Lower bounds from smaller clusters, for a biexciton with hole masses 10 and 1 and electron masses 5 and 2

Four point charges move in continuous three-dimensional space, with H = Σ pᵢ²/2mᵢ + Σᵢ<ⱼ qᵢqⱼ/rᵢⱼ and ħ = 1. Particles 1 to 4 have charges +1, −1, −1, +1 and masses 10, 5, 2, 1. E is the bottom of the spectrum, at zero total momentum. Labels such as 12 name groups of particles. Bound E by splitting H.

Bounds are rounded outwards (lower ones down, upper ones up). Gaps, and percentages of them, come from the printed numbers.

If H is split into pieces, E is at least the sum of their ground energies. An attraction −g/r with kinetic energy νk²/2, where the momentum k is conjugate to the separation, has the ground energy −g²/(2ν). An isolated pair has ν = 1/mᵢ + 1/mⱼ:
attracting pairs | g | ν | energy alone
12 | 1 | 0.3 | −5/3
13 | 1 | 0.6 | −5/6
24 | 1 | 1.2 | −5/12
34 | 1 | 1.5 | −1/3

Drop the repulsions (14, 23) and divide each particle's kinetic energy equally among its attractions. Rounded down, the pairs get ν₁₂ = 0.15; ν₁₃ = 0.3; ν₂₄ = 0.6; ν₃₄ = 0.75, so E ≥ −½[1/0.15 + 1/0.3 + 1/0.6 + 1/0.75] = −6.5000. Better, particle 1 gives all to 12; 2 gives all to 12; 3 gives all to 13; 4 gives 0.5 to 24 and 0.5 to 34. Then ν₁₂ = 0.3; ν₁₃ = ν₂₄ = ν₃₄ = 0.5, and E ≥ −½[1/0.3 + 3 × 1/0.5] ≥ −4.6667.

At zero total momentum p₁ can be eliminated, and any combination Σcₙpₙ with cⱼ − cᵢ = 1 (and c₁ = 0) is conjugate to the separation of i and j. A semidefinite program picks
k₁₂ = p₂ + 0.25p₃ + 0.45p₄, ν₁₂ = 0.289
k₁₃ = 0.08p₂ + p₃ + 0.31p₄, ν₁₃ = 0.505
k₂₄ = −0.09p₂ + 0.11p₃ + 0.91p₄, ν₂₄ = 0.72
k₃₄ = 0.03p₂ − 0.29p₃ + 0.71p₄, ν₃₄ = 0.78
To three decimals, Σνk² is 0.299p₂² + 0.597p₃² + 1.096p₄² + 0.197p₂·p₃ + 0.2p₂·p₄ + 0.201p₃·p₄, and twice the kinetic energy is 0.3p₂² + 0.6p₃² + 1.1p₄² + 0.2p₂·p₃ + 0.2p₂·p₄ + 0.2p₃·p₄. Unrounded, the latter minus the former is positive semidefinite. So E ≥ −½[1/0.289 + 1/0.505 + 1/0.72 + 1/0.78] ≥ −4.0557.

A triple can also keep part of a repulsion. Each takes a positive part of the kinetic form, which fixes its three ν (rounded here, with their shares of the isolated values; the rest of each is spent in triples that lack that pair). Its energy is at least inf (hφ)/φ for its Hamiltonian h and any φ > 0 (Barta). Here log φ is a polynomial of 255 terms in compactified distances, and Bernstein expansions verify the infimum. With optimized shares:
123: potential −0.56/r₁₂ − 0.82/r₁₃ + 0.79/r₂₃, with ν₁₂ = 0.1662 (55%), ν₁₃ = 0.3541 (59%), ν₂₃ = 0.2293 (33%). Its pair 13 alone would have −0.9494, and the triple is above −0.95842.
124: potential −0.44/r₁₂ − 0.79/r₂₄ + 0.78/r₁₄, with ν₁₂ = 0.1335 (45%), ν₂₄ = 0.4291 (36%), ν₁₄ = 0.1288 (12%). Its pair 24 alone would have −0.7272, and the triple is above −0.73193.
134: potential −0.18/r₁₃ − 0.48/r₃₄ + 0.22/r₁₄, with ν₁₃ = 0.2012 (34%), ν₃₄ = 0.6479 (43%), ν₁₄ = 0.1818 (17%). Its pair 34 alone would have −0.1778, and the triple is above −0.17907.
234: potential −0.21/r₂₄ − 0.52/r₃₄ + 0.21/r₂₃, with ν₂₄ = 0.5098 (42%), ν₃₄ = 0.7716 (51%), ν₂₃ = 0.0271 (3.9%). Its pair 34 alone would have −0.1752, and the triple is above −0.18213.
So E ≥ −0.95842 − 0.73193 − 0.17907 − 0.18213 ≥ −2.0516.

Alternatively, keep all six forces. At each distance R of its nuclei, a hydrogen molecule's electrons lie above the clamped curve W(R), which includes 1/R and is bounded below separately. Let −ε(s) be the resulting lower bound on the nuclear motion sk²/2 + W, so that ε(0) = 1.1746. Let 2 and 3 play the molecule's electrons, with an inverse mass of at least a = 0.2, and keep only the relative motion of 1 and 4, whose inverse masses, rounded down, add up to ν = 1.1. Scaling gives s = ν/a ≥ 5.5, and E ≥ −ε/a = −1.0118/0.2 ≥ −5.0590. Better, give a share θ of the whole potential to this molecule, with a = 0.2, and the rest to a second, of opposite charges, in which 1 and 4 play the electrons, with inverse mass b = 0.1. What is left lets the nuclei vibrate with s = (1.1 − 2b)/a ≥ 4.5 and (0.7 − 2a)/b ≥ 3. So E ≥ −1.0118θ²/a − 1.0118(1 − θ)²/b, whose maximum, near θ = 0.667, is at least −3.3727. The value ε = 1.0118 isn't set by the well, but is all that is proved about W beyond R = 170.

From above, the separately calculated fragments 12 + 34 give E ≤ −2.0000, which 200 correlated Gaussians don't improve. Relative to that energy:
pieces | E ≥ | gap | seconds
pairs, equal shares | −6.5000 | 225% | –
pairs, tuned shares | −4.6667 | 133% | –
pairs, mixed momenta | −4.0557 | 103% | 0.03
triples | −2.0516 | 2.6% | 120
one hydrogen molecule | −5.0590 | 153% | –
two hydrogen molecules | −3.3727 | 69% | –
Thus −2.0516 ≤ E ≤ −2.0000, from the row for triples. Triples close 97% of the gap that pairs leave.

The rest is uncertified. The triples' own trial energies add up to −2.0348, so up to about 33% of their gap comes from bounding them, and the rest from the splitting. With the repulsions dropped, the best triples would give about −3.97. The last column is the loss, relative to |E|, of the best splitting without that triple and its copies.
triple | loss without it
123 | 31%
124 | 18%
134 | 3.6%
234 | 4.1%